Moment bounds for a square of two-orbital ions with nine electrons

The cluster has eight orbitals and nine electrons, with model parameters in eV:
- ions A, B, C and D: orbitals a and b at ε = 0, with b raised by 0.5; U = 4, J = 0.8
Each atom has Σ εᵢnᵢ + U Σ nᵢ↑nᵢ↓, plus Kanamori's (U − 5J/2)nᵢnⱼ − 2J Sᵢ·Sⱼ + J(c†ᵢ↑c†ᵢ↓cⱼ↓cⱼ↑ + h.c.) for each pair of its orbitals. The hopping −t Σσ (c†ᵢσ cⱼσ + h.c.) has t = 0.2 for A(a)–B(a), B(a)–C(a), C(a)–D(a) and A(a)–D(a); t = 0.05 for A(b)–B(b), B(b)–C(b), C(b)–D(b) and A(b)–D(b).

E(S) is this finite model's lowest energy with total spin S, measured from 14.8 eV, the rounded minimum without hopping. Do high-degree operators on single atoms or bilinears between atoms give the better lower bound?

Bounds are rounded outwards (lower ones down, upper ones up, after a tiny safety margin that can shift even round values). Gaps and percentages come from the printed numbers.

Writing n(s) for n electrons with spin s, the interacting atoms have these lowest energies at and near their fillings:
- A, B, C and D: 1(1/2) at 0; 2(0) at 3.557; 2(1) at 2.1; 3(1/2) at 8.5; 4(0) at 17

Without hopping, a lowest state has 2(1) on A, 2(1) on B, 2(1) on C and 3(1/2) on D, at 2.1 + 2.1 + 2.1 + 8.5. With it, numerical eigenvectors give E(1/2) ≤ −0.3208, E(3/2) ≤ −0.3557, E(5/2) ≤ −0.3808 and E(7/2) ≤ −0.3999. For certified lower bounds we minimize ⟨H⟩ over symmetric moments that make ⟨X†Y⟩ positive semidefinite for X and Y in one list for the whole cluster, in a state annihilated by Σnᵢ − 9, by the total Sᶻ − S and S⁺, and by operators that lead to an impossible sector. The list always has 1, c, c† and the bilinears within each atom.

One route adds the bilinears between atoms, which gives the D, Q and G conditions. The other makes each interacting atom's density matrix positive, and adds the spin-½ parts of its cubic operators c†cc and quintic ones c†c†ccc, with adjoints, in which just one orbital, a hopping one, appears an odd number of times. For example, with A's orbitals numbered in order, the commutator of c₁↑ with that atom's energy is 4n₁↓c₁↑ + 1.6n₂↑c₁↑ + 2.4n₂↓c₁↑ − 0.8S⁻₂c₁↓ + 0.8c†₁↓c₂↓c₂↑. Spin dressing adds Sᶻc↑ + S⁻c↓, with an ion's spin and another atom's hopping electron.

constraints | moments for each S | seconds | E(3/2) ≥ | E(5/2) ≥ | E(7/2) ≥ | gap/|E(5/2)|
atomic density matrices | 85, 85, 85 | 0.4 | −1.001 | −0.707 | −0.4001 | 86%
those + cubic | 197, 197, 197 | 0.8 | −0.502 | −0.489 | −0.4001 | 28%
those + cubic + quintic | 437, 437, 437 | 1.7 | −0.499 | −0.485 | −0.4001 | 27%
DQG | 260, 260, 260 | 1.2 | −0.684 | −0.570 | −0.4001 | 50%
DQG + atomic density matrices | 265, 265, 265 | 2.4 | −0.484 | −0.3886 | −0.4001 | 2.0%
both routes | 585, 585, 585 | 3.8 | −0.4537 | −0.3839 | −0.4001 | 0.81%
both + spin dressing | 773, 773, 773 | 8.9 | −0.4000 | −0.3836 | −0.4001 | 0.74%

For the sextet, which hopping takes down to −0.381 eV, DQG leaves 1.8 times the gap that the atomic route does. The trial states put the sextet 19.1 meV above the octet, and the table proves at least 16.3 meV. These are some uncertified optimal moments for S = 5/2, each rounded on its own, where a hop is Σσ (c†c + h.c.).

mean of | first row | with cubic | DQG | last row | trial state, symmetrized
electrons in A(a) | 1.250 | 1.248 | 1.200 | 1.250 | 1.250
electrons in A(b) | 1.000 | 1.002 | 1.050 | 1.000 | 1.000
spin squared on A | 1.686 | 1.681 | 1.654 | 1.684 | 1.684
hop A(a)–B(a) | 0.781 | 0.631 | 0.345 | 0.500 | 0.497
hop A(b)–B(b) | 0.438 | 0.076 | 0.053 | 0.018 | 0.014
spin product of A and B | 0.145 | 0.168 | 0.191 | 0.269 | 0.273

Scaling every hopping changes the comparison as follows, leaving out S = 7/2 (within 1 meV throughout).

S | factor | E(S) ≤ | with cubic | gap | DQG | gap
3/2 | 0.25 | −0.0827 | −0.1165 | 41% | −0.432 | 422%
3/2 | 0.5 | −0.1692 | −0.2393 | 41% | −0.494 | 192%
3/2 | 2 | −0.7872 | −1.088 | 38% | −1.155 | 47%
3/2 | 4 | −1.8529 | −2.463 | 33% | −2.287 | 23%
5/2 | 0.25 | −0.0914 | −0.1155 | 26% | −0.412 | 351%
5/2 | 0.5 | −0.1853 | −0.2356 | 27% | −0.449 | 142%
5/2 | 2 | −0.8016 | −1.034 | 29% | −0.921 | 15%
5/2 | 4 | −1.7779 | −2.232 | 26% | −1.8599 | 4.6%